Electrons at fillings 2/11, 1/3 and 3/7 of graphene's N = 2 Landau level, above a metal gate

Spin-polarized electrons on the infinite plane are confined to graphene's N = 2 Landau level, with ν particles per flux quantum. Lengths are in magnetic lengths ℓ, and energies in e²/ℓ. A metal plane at distance 4 gives each charge an opposite image. The pair potential is v(r) = 1/r − 1/√(r² + 64), with transform v̂(k) = 2π(1 − exp(−8k))/k. The level's form factor is F = 1 − (3/4)x + (1/16)x², with x = k². We bound ε, the least interaction energy per particle less the uniform mean field, in this projected model.

Bounds are rounded outwards: lower ones and their terms down, and upper ones (the trial states' energies) up. Gaps and percentages come from the printed numbers.

The guiding centres Rⱼ have a structure factor s = ⟨|Σⱼ exp(ik·Rⱼ)|²⟩/N ≥ 0, averaged over angles and without the mean density's peak. Write x = k² and [f] = ∫s f exp(−x/2) dx. A particle has on average aₘ = 2ν − 2(−1)ᵐ + [Lₘ] ≥ 0 partners of relative angular momentum m, with Laguerre's Lₘ(x). The statistics make aₘ = 0 for even m. With U = (1 − (3/4)x + (1/16)x²)² v̂/(4π), ε = ε₀ + [U]/2, where ε₀ = −½∫U exp(−x/2) dx = −0.29587, rounded down. Since s ≥ 0, any W ≤ U has [W] ≤ [U]. A certificate is a W whose moment the constraints bound from below. Interval arithmetic proves each inequality for all x > 0.

Those are the pair constraints. For three-fermion operators O, ⟨O†O + OO†⟩ ≥ 0 gives matrix conditions on the same unknowns. T2 is for a pair with odd m and a hole with angular momentum j about it, up to some m + j. Its diagonal is aₘ/4 + [ψ] ≥ 1, where ψ = 2(i!/(i + l)!) xˡ Lᵢ⁽ˡ⁾(x)² exp(−x/2), i = min(m, j) and l = |m − j|. T1 is for three particles, up to some total angular momentum, and starts with 3a₁ + a₃ ≥ 16 − 16/(3ν).

ν = 2/11.
W = 0.1274L₀ + 0.0384L₁ + 0.0706L₂ + 0.0566L₃ + 0.029L₄ + 0.0065L₅ = 0.3285 − 0.4979x + 0.4794x²/2 − 0.2376x³/6 + 0.0615x⁴/24 − 0.0065x⁵/120 ≤ U

x | 0.5 | 1 | 1.4 | 2 | 4 | 5.4 | 7 | 10
U | 0.2892 | 0.0488 | 0.0022 | 0.0221 | 0.2500 | 0.3242 | 0.2665 | 0.0099
W | 0.1347 | 0.0332 | 0.0021 | 0.0140 | 0.2382 | 0.3241 | 0.2479 | −0.0722

So [W] = 0.251 − 0.657ν + 0.0384a₁ + 0.0566a₃ + 0.0065a₅, and ε ≥ −0.29587 + 0.06577 = −0.23010.

ν = 1/3.
W = 0.0699L₀ + 0.0452L₂ + 0.04L₃ + 0.0205L₄ + 0.0028L₅ = 0.1784 − 0.3064x + 0.3162x²/2 − 0.15x³/6 + 0.0345x⁴/24 − 0.0028x⁵/120 ≤ U

x | 0.5 | 1 | 1.7 | 4 | 7 | 10 | 16.3
U | 0.2892 | 0.0488 | 0.0034 | 0.2500 | 0.2665 | 0.0099 | 3.585
W | 0.0617 | 0.0065 | 0.0033 | 0.2265 | 0.2648 | −0.0339 | 3.548

So [W] = 0.1856 − 0.3568ν + 0.04a₃ + 0.0028a₅, and ε ≥ −0.29587 + 0.03333 = −0.26254.

ν = 3/7.
W = 0.064L₀ + 0.042L₂ + 0.036L₃ + 0.018L₄ + 0.002L₅ = 0.162 − 0.274x + 0.278x²/2 − 0.128x³/6 + 0.028x⁴/24 − 0.002x⁵/120 ≤ U

x | 0.5 | 1 | 1.7 | 4 | 8 | 19.3
U | 0.2892 | 0.0488 | 0.0034 | 0.2500 | 0.1768 | 10.94
W | 0.0572 | 0.0068 | 0.0026 | 0.2063 | 0.1759 | 10.53

So [W] = 0.172 − 0.324ν + 0.036a₃ + 0.002a₅, and ε ≥ −0.29587 + 0.01657 = −0.27930.

Upper bounds come from Hartree–Fock states. Uniform occupation gives νε₀, and each density wave adds its direct energy less its exchange. Each crystal starts as named and is iterated towards self-consistency, which changes its pattern where marked. One crystal that converged poorly is left out.

State | ν = 2/11 | ν = 1/3 | ν = 3/7
uniform occupation | −0.0537 | −0.0986 | −0.1268
stripes | −0.1730 (period 5.7) | −0.2129 (period 5.5) | −0.2303 (period 5.6)
triangular Wigner crystal | −0.2058 | −0.2068 | −0.2075
triangular crystal of 2-particle bubbles | −0.1610 | −0.2278 | −0.2343
triangular crystal of 3-particle bubbles | −0.1923 (relaxed to another pattern) | −0.2019 | −0.2290
triangular crystal of 4-particle bubbles | – | – | −0.2114

Optimized lower bounds follow, first from the pair constraints up to a given m, and last with one group of them left out.

Constraints | ν = 2/11 | ν = 1/3 | ν = 3/7 | Time
s ≥ 0 alone | −0.2959 | −0.2959 | −0.2959 | –
m ≤ 1 | −0.2959 | −0.2959 | −0.2959 | 0.03 s
m ≤ 3 | −0.2708 | −0.2848 | −0.2914 | 0.04 s
m ≤ 5 | −0.2300 | −0.2623 | −0.2787 | 0.06 s
m ≤ 7 | −0.2255 | −0.2621 | −0.2769 | 0.06 s
m ≤ 11 | −0.2251 | −0.2617 | −0.2767 | 0.09 s
m ≤ 15 | −0.2250 | −0.2614 | −0.2764 | 0.2 s
m ≤ 19 | −0.2248 | −0.2611 | −0.2762 | 0.1 s
pairs and T1 to 15 | −0.2248 | −0.2611 | −0.2723 | 0.2 s
pairs and T2 to 4 | −0.2248 | −0.2611 | −0.2759 | 0.2 s
pairs and T2 to 10 | −0.2246 | −0.2568 | −0.2659 | 0.4 s
pairs and T1 to 15 and T2 to 16 | −0.2238 | −0.2527 | −0.2626 | 1.5 s
m ≤ 19 without the statistics' zeros | −0.2249 | −0.2621 | −0.2786 | –
m ≤ 19 without aₘ ≥ 0 | −0.2935 | −0.2940 | −0.2942 | –

With gaps relative to the best trial state's gain over uniform occupation:
At ν = 2/11, −0.2238 ≤ ε ≤ −0.2058 (12%); T1 and T2 close 5.3% of the gap that pairs leave.
At ν = 1/3, −0.2527 ≤ ε ≤ −0.2278 (19%); T1 and T2 close 25% of the gap that pairs leave.
At ν = 3/7, −0.2626 ≤ ε ≤ −0.2343 (26%); T1 and T2 close 32% of the gap that pairs leave.

The first amplitudes at the relaxations' optima are uncertified, and 0 means under 0.0005.

m | 1 | 3 | 5 | 7
pseudopotential Vₘ | 0.286 | 0.237 | 0.139 | 0.0980
ν = 2/11: aₘ with pair constraints | 0 | 0 | 0 | 0
with T1 and T2 | 0 | 0 | 0 | 0.57
in the best trial state | 0.01 | 0.09 | 0.46 | 1.09
ν = 1/3: aₘ with pair constraints | 0.83 | 0 | 0.11 | 5.61
with T1 and T2 | 0.84 | 0 | 1.68 | 1.56
in the best trial state | 1.04 | 0.37 | 1.08 | 1.63
ν = 3/7: aₘ with pair constraints | 1.40 | 0 | 1.65 | 4.86
with T1 and T2 | 1.37 | 0.28 | 2.58 | 1.58
in the best trial state | 1.21 | 1.09 | 1.88 | 2.22